Two coupled potential curves

(a) A particle on the line with two internal states has H = −d²/dx² + [[V₁, C], [C, V₂]] (ħ²/2m = 1), with V₁ = 4x² + 4x, V₂ = 4x² − 6x + 1 and C = 1/2. Enclose its lowest energy E₀.
(b) As in (a), with V₂ = 4x² − 6x + 2.

Bounds are rounded outwards (lower ones down, upper ones up). Gaps and percentages come from the rounded numbers as printed.

(a) Each channel obeys −d²/dx² ≥ W′ − W² with a W of its own. So with Uᵢ = Vᵢ + Wᵢ′ − Wᵢ², H ≥ E if U₁ > E and (U₁ − E)(U₂ − E) ≥ C² everywhere.

The uncoupled oscillators' W₁ = 2x + 1 and W₂ = 2x − 3/2 give the constants 1 and 3/4, so E₀ ≥ 7/8 − √((1/8)² + 1/4) = 7/8 − √17/8 > 0.3596.

Take W₁ = 19x/10 + 4/5 and W₂ = 19x/10 − 7/5, and E = 12/25. Then
  U₁ − E = 39x²/100 + 24x/25 + 39/50 = (39/100)(x + 16/13)² + 123/650
  U₂ − E = 39x²/100 − 17x/25 + 23/50
  (U₁ − E)(U₂ − E) − C² = 1521x⁴/10000 + 273x³/2500 − 423x²/2500 − 111x/1250 + 68/625 = (1521/10000)(x² + 14x/39 − 2/3)² + (7/500)(x − 4/7)² + 641/17500
so E₀ ≥ 12/25 = 0.48.

Upper bound. Put exp(−a(x − bᵢ)²/2) in channel i, with overlap exp(−a(b₁ − b₂)²/4). For a = 19/10, b₁ = −2/5 and b₂ = 7/10, the channels' energies are 19/20 + 20/19 − 24/25 = 1981/1900 and 19/20 + 20/19 − 31/25 = 1449/1900, and their coupling is e^(−2299/4000)/2. So E₀ ≤ 343/380 − √((7/50)² + e^(−2299/2000)/4) < 0.5884.

So 0.4800 ≤ E₀ ≤ 0.5884, a gap of 5.8% of the height above the lower adiabatic curve's minimum (1.87). Numerically (uncertified) E₀ ≈ 0.58444. On the same scale the lower bounds 0.3596 and 0.4800 miss it by 12% and 5.6%, and the upper by 0.21%.

(b) The uncoupled oscillators' W₁ = 2x + 1 and W₂ = 2x − 3/2 give the constants 1 and 7/4, so E₀ ≥ 11/8 − √((3/8)² + 1/4) = 3/4 = 0.75.

Take W₁ = 31x/16 + 15/16 and W₂ = 7x/4 − 9/8, and E = 5/6. Then
  U₁ − E = 63x²/256 + 47x/128 + 173/768 = (63/256)(x + 47/63)² + 89/1008
  U₂ − E = 15x²/16 − 33x/16 + 317/192
  (U₁ − E)(U₂ − E) − C² = 945x⁴/4096 − 669x³/4096 − 2291x²/16384 + 3481x/24576 + 17977/147456 = (x + 1/2)²[(945/4096)(x − 269/315)² + 1361/107520] + (1/64)(x + 91/48)² + 1009/49152
so E₀ ≥ 5/6 > 0.8333.

For a = 2, b₁ = −1/2 and b₂ = 1/2, the channels' energies are 1 + 1 − 1 = 1 and 1 + 1 = 2, and their coupling is e^(−1/2)/2. So E₀ ≤ 3/2 − √((1/2)² + 1/(4e)) < 0.9153.

So 0.8333 ≤ E₀ ≤ 0.9153, a gap of 4.2% of the height above the lower adiabatic curve's minimum (1.94). Numerically (uncertified) E₀ ≈ 0.90788. On the same scale the lower bounds 0.7500 and 0.8333 miss it by 8.1% and 3.8%, and the upper by 0.38%.